The best shape of cluster for the spinless model with two repulsions on the stacked honeycomb lattice at n = 1/2

Spinless fermions move on an infinite three-dimensional lattice with sites A and B in each cell. Each cell's bonds, with the far end's cell offset in brackets, are of three types:
  α: A–B, B–A(1,0,0), B–A(0,1,0), with t = 1, V = 2
  β (between layers): A–A(0,0,1), B–B(0,0,1), with t = 0.25, V = 0.5
  γ (farther pairs): A–B(0,0,1), B–A(0,0,1), B–A(1,0,1), B–A(1,0,−1), B–A(0,1,1), B–A(0,1,−1), with t = 0, V = 1.5
Each site has eleven bonds.

  H = Σ_bonds [−t T_ij + V q_i q_j],

with T_ij = c†_i c_j + h.c. and q_i = n_i − ½. There are n = 1/2 fermions per site, or 1 per cell, and e is the ground-state energy per site.

Which of these clusters of eight sites gives the highest lower bound on e? Sites are named by position, so B100 is site B of cell (1,0,0).
  (a) A010 B011 B012 B013 B103 A111 A112 B113
  (b) A000 B000 B001 A002 B002 A010 A012 A100
  (c) A010 B010 A011 B011 A012 B101 A110 A112
  (d) A010 B010 B011 B012 A101 B102 A111 A112
  (e) A000 B000 A001 B001 A002 B003 A010 A101
  (f) B000 B001 A010 B010 A011 A100 B100 A110
  (g) A010 B010 B011 B012 B100 A110 B110 A111
  (h) A010 B010 A011 B011 B100 B101 A110 A111
  (i) A000 B000 A001 B001 A010 A011 A100 A101

Bounds are rounded outwards (lower ones down, upper ones up), and a tiny safety margin can shift even round values. Gaps come from the printed numbers.

Averaging a ground state over the lattice's symmetries keeps its energy and gives equivalent terms equal means. All sites are equivalent. So if a cluster operator h has the same total coefficient, for each type of term, as one cell of H, then 2e = ⟨h⟩, which is at least the lowest level λ of h over all sectors of particle number. Particle–hole symmetry makes a chemical potential unnecessary. A cluster's means refer to the lowest state of h, or to a mixture if there are several. A cell has three α bonds, two β bonds and six γ bonds, so with the sites numbered as listed, equal weights are:
cluster | bonds | shape | weight of a bond (α, β, γ) | of a site
(a) | α 26 37, β 23 34 67, γ 12 27 36 47 57 78 | five triangles, three dangling sites | 3/2, 2/3, 1 | 1/4
(b) | α 12 26 28 45 57, β 23 35, γ 13 34 36 37 38 | five triangles | 3/5, 1, 6/5 | 1/4
(c) | α 12 27 34, β 13 24 35, γ 14 23 45 47 48 67 68 | six triangles, 4-ring | 1, 2/3, 6/7 | 1/4
(d) | α 12 37 48 68, β 23 34 78, γ 13 27 38 47 56 67 | seven triangles, one dangling site | 3/4, 2/3, 1 | 1/4
(e) | α 12 27 34 48, β 13 24 35, γ 14 23 28 45 47 56 | seven triangles, one dangling site | 3/4, 2/3, 1 | 1/4
(f) | α 13 16 25 34 48 67 78, β 12 35, γ 15 23 26 45 | six triangles, four 6-rings | 3/7, 1, 3/2 | 1/4
(g) | α 12 26 38 56 67, β 23 34 68, γ 13 28 36 48 58 78 | eight triangles | 3/5, 2/3, 1 | 1/4
(h) | α 12 27 34 48 57 68, β 13 24 56 78, γ 14 23 28 47 58 67 | twelve triangles | 1/2, 1/2, 1 | 1/4
(i) | α 12 25 27 34 46 48, β 13 24 56 78, γ 14 23 26 28 45 47 | twelve triangles | 1/2, 1/2, 1 | 1/4

Upper bounds come from trial states. Uncorrelated sites, filled at random, have energy 0. A Hartree–Fock state (densities that differ by up to 0.96 on equivalent sites) gives e ≤ −1.8727. Separate rods holding 8/33 of the bonds, in matrix-product states of bond dimension 20, give e ≤ −1.4090. A gap is the distance from a lower bound to −1.8727, relative to the energy 1.8727 gained over the uncorrelated sites.

N lists the particle numbers in one optimal mixture, with uncertified probabilities.
cluster | equal weights | optimized weights | gap | N | seconds
(a) | −2.5107 | −2.4653 | 32% | 3 (0.50), 5 (0.50) | <0.1
(b) | −2.2006 | −2.1485 | 15% | 2 (0.03), 3 (0.47), 5 (0.47), 6 (0.03) | <0.1
(c) | −2.2801 | −2.0266 | 8.2% | 2 (0.007), 3 (0.460), 4 (0.066), 5 (0.460), 6 (0.007) | 0.4
(d) | −2.2605 | −2.0208 | 7.9% | 2 (0.005), 3 (0.039), 4 (0.912), 5 (0.039), 6 (0.005) | 0.7
(e) | −2.0998 | −1.9882 | 6.2% | 2 (0.03), 3 (0.45), 4 (0.04), 5 (0.45), 6 (0.03) | 0.4
(f) | −2.0612 | −1.9794 | 5.7% | 3 (0.024), 4 (0.952), 5 (0.024) | 0.1
(g) | −2.0706 | −1.9064 | 1.8% | 3 (0.49), 4 (0.01), 5 (0.49), others (0.01) | 0.5
(h) | −2.0442 | −1.9845 | 6.0% | 4 | 0.1
(i) | −1.9448 | −1.8890 | 0.87% | 2 (0.474), 4 (0.051), 6 (0.475) | 0.1

Cluster (i) is best either way. Reweighting helps (c) most, by 0.2535.

The weights of (a) round to
  h = −0.94 T_26 − 2.06 T_37 − 0.25 T_23 − 0.25 T_67 + 3 q_2 q_6 + 3 q_3 q_7 − 0.64 q_2 q_3 + 1.31 q_3 q_4 + 0.33 q_6 q_7 + 0.34 q_1 q_2 + 2.28 q_2 q_7 + 2.28 q_3 q_6 + 1.31 q_4 q_7 + 2.79(q_5 q_7 + q_7 q_8)/2.
With 0, 1, 2, … fermions the lowest levels are about 4.00, −2.20, −4.87, −4.931, −4.931, −4.931, −4.87, −2.20, 4.00. The proved minimum gives e ≥ −4.9306/2 = −2.4653.

The weights of (g) round to
  h = −0.08 T_12 − 0.5 T_26 − 0.21 T_38 − 2.21(T_56 + T_67)/2 − 0.01 T_23 − 0.49 T_68 − 0.07 q_1 q_2 + 7.47 q_2 q_6 − 2.77 q_3 q_8 + 1.37(q_5 q_6 + q_6 q_7)/2 + 4.83 q_2 q_3 − 3.83 q_6 q_8 + 0.05 q_1 q_3 − 0.32 q_2 q_8 + 9.52 q_3 q_6 − 0.25(q_5 q_8 + q_7 q_8)/2.
The levels are about 4.00, −3.75, −3.814, −3.814, −3.813, −3.814, −3.814, −3.75, 4.00. The proved minimum gives e ≥ −3.8139/2 ≥ −1.9070. A separate certificate, not shown, has less rounded coefficients, and its own minimum over all particle numbers gives −1.9064.

For (i), h is the sum over rows of the coefficient times the average of the operators.
operators | equal share | mean at equal shares (uncertified) | optimized coefficient, rounded
T_ij on β bonds, total −0.5:
  T_13, T_56, T_78 | 3/4 | 0.00 | −0.03
  T_24 | 1/4 | 0.00 | −0.47
q_i q_j on β bonds, total 1:
  q_1 q_3, q_5 q_6, q_7 q_8 | 3/4 | 0.23 | 6.2
  q_2 q_4 | 1/4 | 0.20 | −5.2
The terms that leave no choice add −3(T_12 + T_25 + T_27 + T_34 + T_46 + T_48)/6 + 6(q_1 q_2 + q_2 q_5 + q_2 q_7 + q_3 q_4 + q_4 q_6 + q_4 q_8)/6 + 9(q_1 q_4 + q_2 q_3 + q_2 q_6 + q_2 q_8 + q_4 q_5 + q_4 q_7)/6.
The levels are about 4.00, 1.11, −3.778, −3.68, −3.777, −3.68, −3.778, 1.11, 4.00. The proved minimum gives e ≥ −3.7779/2 ≥ −1.8890. Equal weights let ⟨q_1 q_3⟩ exceed ⟨q_2 q_4⟩ by 0.03, and the optimum brings both to about 0.22.

The gap 0.0163 of (i) splits among the terms of H by the difference of their uncertified means:
term | coefficient per site | mean in the bound | in the best trial state | part of the gap
T_ij on α bonds | −1.5 | 0.19904 | 0.16131 | 0.0566
T_ij on β bonds | −0.25 | 0.00903 | 0.00000 | 0.0023
q_i q_j on α bonds | 3 | −0.23194 | −0.23669 | −0.0143
q_i q_j on β bonds | 0.5 | 0.22302 | 0.23018 | 0.0036
q_i q_j on γ bonds | 4.5 | −0.22306 | −0.23018 | −0.0320
These approximate parts add up to 0.0162.

Two shapes can share H, each adding its own λ. Pairing (i) with (a), (b), (c), (d), (e), (f), (g) or (h) gains nothing at this precision.

Result: −1.8890 ≤ e ≤ −1.8727, a gap of 0.87%. The lower bound comes from cluster (i), as worked above.

With V set to zero, the optimized bounds become (a) −1.5001, (b) −0.9014, (c) −1.0898, (d) −1.0898, (e) −1.0898, (f) −1.0267, (g) −0.9014, (h) −1.0607 and (i) −0.9014, so now (b), (g) and (i) tie for best.